Twelve neutrons in the 0j15/2 shell with an attraction in J = 6 pairs alone: bounds on the lowest I = 3 level

Twelve neutrons occupy one j = 15/2 orbit, a finite basis of 16 states. In MeV,
H = −n₆,
where n_J counts the pairs of angular momentum J = 0, 2, …, 14. The lowest level thus has as many J = 6 pairs as its quantum numbers permit. Bound E, the lowest of the two levels with total spin I = 3.

Bounds are rounded outwards (lower ones down, upper ones up), and the certificate's collected terms down. Gaps and percentages come from the printed numbers.

⟨H⟩ depends only on the mean n_J ≥ 0, so minimizing it under any conditions that every state obeys bounds E from below. There are 12·11/2 = 66 pairs, so E ≥ 66·(−1) = −66. Written as a sum over pairs, I² fixes X = 6 n₂ + 20 n₄ + 42 n₆ + 72 n₈ + 110 n₁₀ + 156 n₁₂ + 210 n₁₄ at I(I + 1) + 12·10·j(j + 1) = 12 + 7650 = 7662. These sum rules give −36.90, at n₆ ≈ 36.89 and n₁₄ = 815/28.

The square of the rank-k multipole operator (k = 2, …, 15) can't be negative. Recoupled into pairs, it is G_k = 12 + 2 Σ R_k(J) n_J ≥ 0, with R_k(J) = −16{15/2 15/2 J; 15/2 15/2 k} (a 6j symbol). The four holes form pairs too. In a channel of w = 2J + 1 states, reordering the operators counts h_J = n_J + w(1 − 2·12/16) ≥ 0 of them, so n₀ ≥ 1/2, n₂ ≥ 5/2, n₄ ≥ 9/2, n₆ ≥ 13/2, n₈ ≥ 17/2, n₁₀ ≥ 21/2, n₁₂ ≥ 25/2 and n₁₄ ≥ 29/2. With v particles unpaired (the seniority), the quasi-spin Casimir gives n₀ = (12 − v)(6 − v)/32. Only v = 4 occurs here, so n₀ = 1/2.

Of these 23 inequalities the minimum violates twelve. Each step imposes the violated one that raises the bound most. Only the closest runners-up are named, and bounds come from the unrounded minima.
1. G₇ ≈ 12 − 2 n₀ + 0.0706 n₂ + 0.7365 n₄ − 0.6279 n₆ + 0.0953 n₈ + 0.3192 n₁₀ − 0.4519 n₁₂ − 0.3395 n₁₄ is −21.0 there. Imposing G₇ ≥ 0 gives E ≥ −21.81, at n₆ ≈ 21.81, n₁₀ ≈ 25.35 and n₁₄ ≈ 18.85. In its place, G₁₃ (which was −16) would give −23.36, G₄ (which was −48) would give −24.53 and n₈ ≥ 17/2 would give −29.92.
2. G₆ = 12 + (125970 n₀ + 21242 n₂ − 55590 n₄ + 4802 n₆ + 39882 n₈ − 36270 n₁₀ + 16354 n₁₂ − 38870 n₁₄)/62985 is −12.6 there. Imposing G₆ ≥ 0 gives E ≥ −17.46, at n₆ ≈ 17.45, n₈ ≈ 12.80, n₁₀ ≈ 14.99 and n₁₄ ≈ 20.75. In its place, n₁₂ ≥ 25/2 would give −17.62, n₈ ≥ 17/2 would give −18.92 and G₄ (which was −7.8) would give −19.77.
3. G₁₃ ≈ 12 − 2 n₀ + 0.4471 n₂ + 0.474 n₄ − 0.7567 n₆ − 0.5047 n₈ − 0.0927 n₁₀ − 0.0054 n₁₂ − 0.0001 n₁₄ is −9.06 there. Imposing G₁₃ ≥ 0 gives E ≥ −14.48, at n₄ ≈ 2.32, n₆ ≈ 14.47, n₁₀ ≈ 21.93, n₁₂ ≈ 20.99 and n₁₄ ≈ 6.29. In its place, n₁₂ ≥ 25/2 would give −16.06.
4. Imposing n₀ ≥ 1/2 gives E ≥ −13.51, at n₀ = 1/2, n₄ ≈ 2.85, n₆ ≈ 13.50, n₁₀ ≈ 21.81, n₁₂ ≈ 20.43 and n₁₄ ≈ 6.91. In its place, n₈ ≥ 17/2 would give −14.11.
5. Imposing n₈ ≥ 17/2 gives E ≥ −13.14, at n₀ = 1/2, n₄ ≈ 8.09, n₆ ≈ 13.14, n₈ = 17/2, n₁₀ ≈ 5.85, n₁₂ ≈ 10.94 and n₁₄ ≈ 18.98. In its place, G₉ (which was −4.6) would give −13.25.
6. G₄ = 12 + (529074 n₀ + 297882 n₂ − 57214 n₄ − 233478 n₆ − 82278 n₈ + 179010 n₁₀ + 85722 n₁₂ − 248430 n₁₄)/264537 is −13.3 there. Imposing G₄ ≥ 0 gives E ≥ −11.31, at n₀ = 1/2, n₂ ≈ 6.90, n₆ ≈ 11.30, n₈ = 17/2, n₁₀ ≈ 13.07, n₁₂ ≈ 5.67 and n₁₄ ≈ 20.06. In its place, n₁₀ ≥ 21/2 would give −12.50.
7. Imposing n₄ ≥ 9/2 gives E ≥ −11.19, at n₀ = 1/2, n₂ ≈ 1.54, n₄ = 9/2, n₆ ≈ 11.19, n₈ = 17/2, n₁₀ ≈ 10.60, n₁₂ ≈ 15.03 and n₁₄ ≈ 14.15. In its place, G₁₀ (which was −5.7) would give −11.22.
8. Imposing n₂ ≥ 5/2 gives E ≥ −10.69, at n₀ = 1/2, n₂ = 5/2, n₄ = 9/2, n₆ ≈ 10.68, n₈ = 17/2, n₁₀ ≈ 9.71, n₁₂ ≈ 14.62 and n₁₄ ≈ 14.99. In its place, n₁₄ ≥ 29/2 would give −11.06.
9. Imposing n₁₀ ≥ 21/2 gives E ≥ −10.54, at n₀ = 1/2, n₂ = 5/2, n₄ = 9/2, n₆ ≈ 10.53, n₈ = 17/2, n₁₀ = 21/2, n₁₂ ≈ 13.61 and n₁₄ ≈ 15.35.
Now all 23 hold, and G₇, G₆ and G₁₃ are no longer tight. For a certificate, subtract the conditions with rounded multipliers, collect terms, and give all 66 pairs the lowest coefficient:
H ≥ H − 0.50943 h₀ − 0.67126 h₈ − 0.25818 G₄ − 0.96084 h₄ − 0.69883 h₂ − 0.18676 h₁₀ − 0.0060392 (X − 7662)
≥ 57.1664 − 1.0258 n₀ − 1.0258 n₂ − 1.0258 n₄ − 1.0258 n₆ − 1.0258 n₈ − 1.0258 n₁₀ − 1.0258 n₁₂ − 1.0258 n₁₄
≥ 57.1664 − 66·1.0258 ≥ −10.54.
Leaving out one group at a time, the linear program falls to −12.04 without the hole pairs and to −10.90 without the even-rank G_k, and can spare seniority or the odd-rank G_k.

Trial states in this sector bound E from above. One of greatest G₂, with n_J ≈ 0.50, 3.30, 5.53, 7.54, 9.48, 10.67, 13.50, 15.49, gives E ≤ −7.54. The best I = 3 vector in 79 determinants (50 ms), with n_J ≈ 0.50, 2.85, 4.86, 8.04, 10.29, 10.98, 13.35, 15.14, gives E ≤ −8.03. The best vector's excess of 2.51 MeV over −10.54 comes from the certificate's terms (multiplier times value in the unrounded state), led by 0.67126·1.79 for h₈ (47.9%), 0.25818·2.40 for G₄ (24.7%), 0.96084·0.360 for h₄ (13.8%), 0.69883·0.347 for h₂ (9.7%) and 0.18676·0.477 for h₁₀ (3.5%).

For O of the form a†a†a† (T1) or a†a†a (T2), the three-body terms of O†O + OO† ≥ 0 cancel, which leaves 40 matrix conditions on the n_J, of size ≤ 8. Step 9 violates 13, above all T2 at rank 13/2. That one implies 98 n₀ + 189 n₂ + 5 n₄ − 74 n₆ − 12 n₈ + 58 n₁₀ + 27 n₁₂ − 48 n₁₄ ≥ 0, where step 9 has −98, and this cut alone gives −10.16. With all 40, a minimum (uncertified) has n_J ≈ 0.50, 2.60, 4.68, 9.76, 8.50, 11.28, 13.57, 15.11.
conditions | E ≥ | gap | time
sum rules | −36.90 | 3281% | <1 ms
linear program | −10.54 | 285% | 3 ms
+ T1 | −10.54 | 285% | 20 ms
+ T2 | −9.77 | 198% | 50 ms
Gaps to the upper bound are shares of the 0.88 MeV of binding below −7.15, the mean energy of all states. So −9.77 ≤ E ≤ −8.03 MeV, with the lower bound from the T2 row, whose own certificate isn't printed.

Nearby spins have these numbers of levels, two lower bounds and upper bound.
I | levels | linear program | + T1, T2 | E ≤
0 | 3 | −10.61 | −9.78 | −8.37
2 | 4 | −10.58 | −9.79 | −9.23
3 | 2 | −10.54 | −9.77 | −8.03
4 | 6 | −10.49 | −9.73 | −8.85
5 | 3 | −10.43 | −9.69 | −8.17
6 | 7 | −10.36 | −9.64 | −8.40
7 | 4 | −10.27 | −9.58 | −8.50
8 | 7 | −10.18 | −9.52 | −8.76
The ground state lies at or below −9.23. Run on all 23 possible spins, listed or not, the linear program leaves I ≤ 14 for it, the least bound among the rest being −9.16 at I = 15. Adding T1 and T2 leaves I ≤ 11, the least bound among the rest being −9.16 at I = 15, where only the linear program was run.